The vertical singlet–triplet gap of 5-fluorouracil, by partitioning

5-Fluorouracil, C₄H₃FN₂O₂, has the SMILES O=c1[nH]cc(F)c(=O)[nH]1, whose order numbers its heavy atoms. It is held planar, with these (y, z) in Å: O1 (0.61, −2.61), C2 (0.32, −1.43), N3 (−0.99, −0.96), C4 (−1.33, 0.38), C5 (−0.37, 1.33), F6 (−0.69, 2.64), C7 (1.05, 0.99), O8 (1.98, 1.78), N9 (1.26, −0.40). Hydrogens lie on the outer bisectors, with N–H = 1.01 Å and C–H = 1.09 Å. Ĥ is the Coulomb Hamiltonian of 10 of its 12 valence π electrons (56 electrons in all are frozen) in 8 orbitals: π₂² π₃² π₄² π₅² π₆² of Hartree–Fock (RHF) in cc-pVDZ, and the 3 virtual π combinations closest to the STO-3G space. Its rounded integrals define a finite-basis problem, not the continuum one. Energies are in mEh, with totals counted from E(RHF) = −511.342 Eh. The Fock levels are π₂ −665 (25% on C2), π₃ −576 (32% on O8), π₄ −526 (26% each on N3 and O1), π₅ −441 (47% on N9), π₆ −367 (36% on C5), π₇ 163 (38% on C4), π₈ 233 (47% on C2) and π₉ 373 (27% on C7). Percentages are uncertified weights of orbitals on atoms and, below, of vectors in excitations i → a of the RHF determinant (only the largest are listed). The active orbitals are then relaxed to minimize the mean energy of the two states below (CASSCF), and keep their names.

Bound G = E(triplet) − E(singlet) between the lowest states of each spin in these orbitals (labels in Cs), from growing sets of perturbatively selected configurations. Bounds are rounded outwards. Widths are taken from the printed bounds; other table entries, intermediate steps and diagnostics use unrounded values.

As an exception, the bounds on G come from the printed bounds on the two energies. The Ritz bound U is rounded up.

Each set starts from the heaviest configuration in its spin's lowest state, as found by an untimed diagonalization. The kept configurations give a Ritz bound U, with residual r. Replacing Ĥ's block among the others by anything smaller gives a lower bound, as a small Schur complement. Two choices are a flat floor q, and a scaled diagonal U + κ(D − U), with D each configuration's mean energy. The best q and κ are found from that whole block, and proved by Cholesky factorizations. For small r, the scaled bound is usually about U − e₂/κ, where e₂ = Σr²/(D − U) is the second-order correction.

The singlet (1176 ¹A′ states) starts from RHF's occupations. Its largest second-order terms are 6.81 (π₆² → π₇²), 2.37 (π₃ π₅ → π₈ π₉) and 2.35 (π₄² → π₈²). With a residual norm of 264.37 and q = 203, the flat bound is 103.23 − √(99.77² + 264.37²) ≈ −179.4.
kept | ms | U | ‖r‖ | q | flat bound | e₂ | κ | scaled bound | state that limits κ
1 | 470 | 3.5 | 264 | 203 | −179.4 | 62.1 | 0.35 | −127.6 | 21% π₅ → π₇
7 | 560 | −12.0 | 243 | 205 | −174.3 | 49.5 | 0.38 | −119.3 | 22% π₅ → π₇
23 | 460 | −31.9 | 207 | 219 | −154.9 | 32.9 | 0.46 | −98.0 | 43% π₆ → π₇
81 | 440 | −63.5 | 110 | 394 | −93.7 | 7.24 | 0.53 | −78.4 | 4.3% π₄ π₅ π₆ → π₇ π₈ π₉
220 | 480 | −70.3 | 59.4 | 592 | −76.4 | 1.63 | 0.58 | −73.4 | 5.0% π₅² π₆ → π₇² π₈
529 | 900 | −71.91 | 26.9 | 900 | −72.73 | 0.308 | 0.69 | −72.39 | 3.9% π₃ π₆² → π₈ π₉²
With 220 kept, the scaled bound is 1.1 under the uncertified −72.252, and the flat one 4.1. Plain U − e₂ is no bound: with 1 kept it gives −58.6, above that −72.252.

The triplet (1512 ³A′ states) starts from π₆ → π₇. Left outside is a state that is 63% π₅ → π₇, too low for a useful κ. With a residual norm of 268.06 and q = 178, the flat bound is 180.32 − √(2.32² + 268.06²) ≈ −87.8.
kept | ms | U | ‖r‖ | q | flat bound | e₂ | κ | scaled bound | state that limits κ
1 | 640 | 182.7 | 268 | 178 | −87.8 | – | – | – | 63% π₅ → π₇
6 | 1100 | 138.4 | 245 | 275 | −49.6 | 54.8 | 0.31 | 11.4 | 37% π₅ → π₈
26 | 1000 | 120.9 | 219 | 293 | −36.1 | 39.7 | 0.37 | 29.6 | 38% π₃ → π₇
98 | 890 | 95.3 | 154 | 328 | 7.8 | 18.1 | 0.46 | 56.2 | 34% π₃ → π₇
273 | 950 | 78.5 | 81.2 | 733 | 67.1 | 3.78 | 0.60 | 71.6 | 8.2% π₃ π₅ → π₈²
680 | 1800 | 74.87 | 36.3 | 761 | 72.75 | 0.620 | 0.68 | 73.90 | 5.8% π₃ π₄ π₆² → π₇² π₈ π₉
With 273 kept, the scaled bound is 2.6 under the uncertified 74.195, and the flat one 7.1. Plain U − e₂ is no bound: with 6 kept it gives 83.6, above that 74.195. Ignoring the signs outside the kept 273, as Gershgorin's discs do, would cut κ from 0.60 to −1.03.

Row by row, with the better lower bound, G lies in [−91.3, 310.3], [23.4, 257.7], [61.5, 218.9], [119.7, 173.7], [141.9, 151.9] and [145.81, 147.26]. The last is [3.967, 4.008] eV, with a width of 0.99% of the uncertified |G| = 146.4 mEh. In this space the singlet is lower, as row 2 is the first to show.